Do 4pσ and 4fφ cross in FB¹³⁺?

An electron in ℝ³ has H = −½Δ − 9/r_A − 5/r_B in atomic units, with A and B fixed R apart. In ξ = (r_A+r_B)/R and η = (r_B−r_A)/R, the level 4pσ has axial angular momentum m = 0, 2 nodes in ξ and one node in η, and 4fφ has m = 3, no node in ξ and no node in η (the names are those of the united atom). Are their energies E(R) ever equal?

Bounds are rounded outwards (lower ones down, upper ones up). The column "apart by at least" and the percentage come from the printed bounds.

4pσ starts from charge 14's 4p as −49/8 − (147/8)R². 3sσ and 4pσ never cross, so at large R they end at −9/2 (n = 3 on A) and −81/32 (n = 4 on A), 4pσ with parabolic numbers n₁ = 2, n₂ = 1. There it is about −81/32 − 5/R + 10/(3R²).
4fφ starts from charge 14's 4f as −49/8 + (35/32)R². At large R, 4fφ becomes A's n = 4 parabolic state with n₁ = 0, n₂ = 0, at −81/32. There it is about −81/32 − 5/R.
These series put 4pσ lower at small R and 4fφ lower at large R.

With E = −2p²/R², 2r_Ar_B(H−E) is the sum of X = −∂(ξ²−1)∂ + m²/(ξ²−1) + p²(ξ²−1) − 14Rξ on ξ > 1 and Y = −∂(1−η²)∂ + m²/(1−η²) + p²(1−η²) − 4Rη on |η| < 1. 4pσ pairs X's third eigenvalue α with Y's second β, and 4fφ the lowest with the lowest. As α + β grows with p and vanishes at the level, a level is above a trial energy exactly when its α + β > 0 there. On Laguerre and Legendre series, X and Y are diagonal plus a sum of squares. Dropping the squares beyond a cut gives exact floors under α and β, and zeroing the coefficients beyond it gives ceilings.
At R = 0.8 and p = 1.35, 4pσ has α ≤ −3.7 and β ≤ 3.6, so α + β ≤ −0.1; 4fφ has α ≥ −13.22 and β ≥ 13.46, so α + β ≥ 0.24. So 4pσ < −2(1.35/0.8)² < 4fφ.
At R = 1.2 and p = 1.93, 4pσ has α ≥ −5.0 and β ≥ 5.1, so α + β ≥ 0.1; 4fφ has α ≤ −15.2 and β ≤ 15.0, so α + β ≤ −0.2. So 4fφ < −2(1.93/1.2)² < 4pσ.
Hence they cross between 0.8 and 1.2. At 1.2, cuts at N Laguerre and L Legendre terms give:
N | L | 4fφ | 4pσ | apart by at least | time
4 | 3 | [−5.30, −5.24] | [−5.37, −5.06] | overlap | 10 ms
4 | 5 | [−5.243, −5.241] | [−5.147, −5.128] | 0.094 | 10 ms
5 | 7 | [−5.242, −5.241] | [−5.132, −5.131] | 0.109 | 10 ms

Bisecting [0.8, 1.2], with cuts that enclose each level to 1/30 of their difference before rounding:
R | 4pσ | 4fφ | lower | N, L (each the larger of the two levels')
1 | [−5.419, −5.418] | [−5.430, −5.429] | 4fφ | 5, 6
0.9 | [−5.579, −5.577] | [−5.526, −5.525] | 4pσ | 4, 6
0.95 | [−5.498, −5.496] | [−5.479, −5.477] | 4pσ | 5, 6
0.98 | [−5.44940, −5.44938] | [−5.44898, −5.44896] | 4pσ | 6, 7
0.99 | [−5.4339, −5.4337] | [−5.4395, −5.4394] | 4fφ | 5, 7
0.985 | [−5.4416, −5.4415] | [−5.4443, −5.4441] | 4fφ | 5, 7
0.982 | [−5.44627, −5.44625] | [−5.44707, −5.44705] | 4fφ | 6, 7
A crossing lies in [0.98, 0.982], a range of 0.20%. The product RE falls as R grows, by the virial theorem, so the energy there is between 0.982×(−5.4463)/0.98 ≥ −5.458 and 0.98×(−5.4493)/0.982 ≤ −5.438, using long cuts for 4pσ's floor at 0.982 and its ceiling at 0.98.

There, uncertified, 4pσ has kinetic energy 3.91, ⟨ξ⟩ = 2.32 and ⟨η⟩ = −0.22 in its eigenfunctions of X and Y, and 4fφ has 4.51, 2.72 and 0.12, so the slopes differ by 0.60/0.980 ≈ 0.61.

Since RE falls, on a stretch [x, y] the difference 4pσ − 4fφ is at least (y × 4pσ's floor at y − x × 4fφ's ceiling at x)/y:
on [2.34, 2.5], (2.34×4.37 − 2.5×4.06)/2.5 ≥ 0.0303;
on [2.19, 2.34], (2.19×4.47 − 2.34×4.14)/2.34 ≥ 0.0434;
on [2.05, 2.19], (2.05×4.56 − 2.19×4.22)/2.19 ≥ 0.0484;
on [1.93, 2.05], (1.93×4.64 − 2.05×4.31)/2.05 ≥ 0.0583;
on [1.82, 1.93], (1.82×4.72 − 1.93×4.4)/1.93 ≥ 0.0509;
on [1.72, 1.82], (1.72×4.79 − 1.82×4.48)/1.82 ≥ 0.0468;
on [1.627, 1.72], (1.627×4.87 − 1.72×4.57)/1.72 ≥ 0.0366;
on [1.2, 1.211], (1.2×5.24 − 1.211×5.12)/1.211 ≥ 0.0724.
With 8 more such stretches, not shown, that excludes a crossing from 1.2 to 2.5.